Counting the levels of a linear potential with an exponential centre

In the continuum in three dimensions, H = −∇² + V(r) (ħ = 1, mass ½), with V(r) = r − 2e^(−3r). For E = 7, 6 and 4.4, limit the number N(ℓ) of levels below E with angular momentum ℓ, and the total Σ(2ℓ + 1)N(ℓ).

Limits and their constants are rounded outwards to the digits shown (lower ones down, upper ones up), before being turned into whole counts. The tables' limits and the percentages come from the printed numbers.

In t = ln r, N(ℓ) counts the levels of −d²/dt² − q below −λ², where λ = ℓ + ½ and q = r²(E − V). At E = 7, q = r²(7 − r + 2e^(−3r)), which peaks at r ≈ 4.7 and vanishes at 7.00. As q ≤ 50.82 ≤ 7.5², only ℓ ≤ 6 can count (Hardy). Each nodal interval needs its own share of ∫q₊^p dt, where q₊ = max(q, 0) (Bargmann for p = 1, otherwise Glaser–Martin–Grosse–Thirring):
∫q₊ dt ≈ 57.389, times 1/2, gives N ≤ 28.70/λ
∫q₊² dt ≈ 1962.5, times 3/16, gives N ≤ 368.0/λ³
∫q₊⁴ dt ≈ 3495800, times 945/8192, gives N ≤ 403300/λ⁷
∫√q₊ dt ≈ 12.472, times 2/π, gives N ≤ 7.94, as V is monotonic (Calogero–Cohn)
Solvable wells in t, with y ∝ r^b, give both limits. Morse's c + A(2y − y²) has ⌈(√A − √(λ² − c))/|b| − ½⌉ levels. A negative count means none. Interval arithmetic proves:
(a) Aimed at ℓ = 0, y = (r/4.7)² allows q ≥ 50(2y − y²), so N ≥ ⌈3.035 − λ/2⌉.
(b) Aimed at ℓ = 0, y = (r/4.7)^(3/2) allows q ≤ 52(2y − y²), so N ≤ ⌈4.308 − 2λ/3⌉.
The table has the three integral limits that depend on λ, which are to be rounded down, and the lettered ones, which are to be rounded up. Then come the range that all the limits prove, Calogero and Cohn's included, and the true N from a validated node count.
ℓ | p=1 | p=2 | p=4 | (a) | (b) | proved | N
0 | 57.4 | 2950 | 51700000 | 2.78 | 3.98 | 3–4 | 4
1 | 19.2 | 110 | 23700 | 2.28 | 3.31 | 3–4 | 3
2 | 11.5 | 23.6 | 661 | 1.78 | 2.65 | 2–3 | 3
3 | 8.20 | 8.59 | 62.7 | 1.28 | 1.98 | 2 | 2
4 | 6.38 | 4.04 | 10.8 | 0.78 | 1.31 | 1–2 | 2
5 | 5.22 | 2.22 | 2.65 | 0.28 | 0.65 | 1 | 1
6 | 4.42 | 1.35 | 0.83 | −0.22 | −0.02 | 0 | 0
The total, 71, is bracketed by 3 + 9 + 10 + 14 + 9 + 11 = 56 and 4 + 12 + 15 + 14 + 18 + 11 = 74. For ℓ ≤ 6, Bargmann alone allows 386, and all the integrals 170. Numerically, as λ rises from ½, N drops at λ ≈ 0.888, 2.711, 4.502 and 6.261. These have Σλ ≈ 14.362 and Σλ³ ≈ 357.30, which are 50% and 97% of their Lieb–Thirring limits, 28.70 and 368.0.

At E = 6, q = r²(6 − r + 2e^(−3r)), which peaks at r ≈ 4.0 and vanishes at 6.00. As q ≤ 32.01 ≤ 6.5², only ℓ ≤ 5 can count. The integrals are about 36.222, 779.00, 549970 and 9.9328, so N ≤ 18.12/λ, 146.1/λ³, 63450/λ⁷ and 6.33.
(a) Aimed at ℓ = 0, y = (r/4)² allows q ≥ 32(2y − y²), so N ≥ ⌈2.328 − λ/2⌉.
(b) Aimed at ℓ = 0, y = (r/4)^(3/2) allows q ≤ 0.01 + 32(2y − y²), so N ≤ ⌈3.272 − 2√(λ² − 0.01)/3⌉.
ℓ | p=1 | p=2 | p=4 | (a) | (b) | proved | N
0 | 36.3 | 1170 | 8130000 | 2.07 | 2.95 | 3 | 3
1 | 12.1 | 43.3 | 3720 | 1.57 | 2.28 | 2–3 | 2
2 | 7.25 | 9.36 | 104 | 1.07 | 1.61 | 2 | 2
3 | 5.18 | 3.41 | 9.87 | 0.57 | 0.94 | 1 | 1
4 | 4.03 | 1.61 | 1.70 | 0.07 | 0.28 | 1 | 1
5 | 3.30 | 0.88 | 0.42 | −0.43 | −0.39 | 0 | 0
The total, 35, is bracketed by 3 + 6 + 10 + 7 + 9 = 35 and 3 + 9 + 10 + 7 + 9 = 38.

At E = 4.4, q = r²(4.4 − r + 2e^(−3r)), which peaks at r ≈ 2.9 and vanishes at 4.40. As q ≤ 12.63 ≤ 4.5², only ℓ ≤ 3 can count. The integrals are about 14.420, 121.866, 13354 and 6.3104, so N ≤ 7.210/λ, 22.85/λ³, 1541/λ⁷ and 4.02.
(a) Aimed at ℓ = 0, y = (r/2.9)² allows q ≥ 12(2y − y²), so N ≥ ⌈1.232 − λ/2⌉.
(b) Aimed at ℓ = 0, y = (r/2.9)^(3/2) allows q ≤ 13(2y − y²), so N ≤ ⌈1.904 − 2λ/3⌉.
ℓ | p=1 | p=2 | p=4 | (a) | (b) | proved | N
0 | 14.5 | 183 | 198000 | 0.98 | 1.58 | 1–2 | 2
1 | 4.81 | 6.78 | 90.2 | 0.48 | 0.91 | 1 | 1
2 | 2.89 | 1.47 | 2.53 | −0.02 | 0.24 | 0–1 | 1
3 | 2.06 | 0.54 | 0.24 | −0.52 | −0.42 | 0 | 0
The total, 10, is bracketed by 1 + 3 = 4 and 2 + 3 + 5 = 10.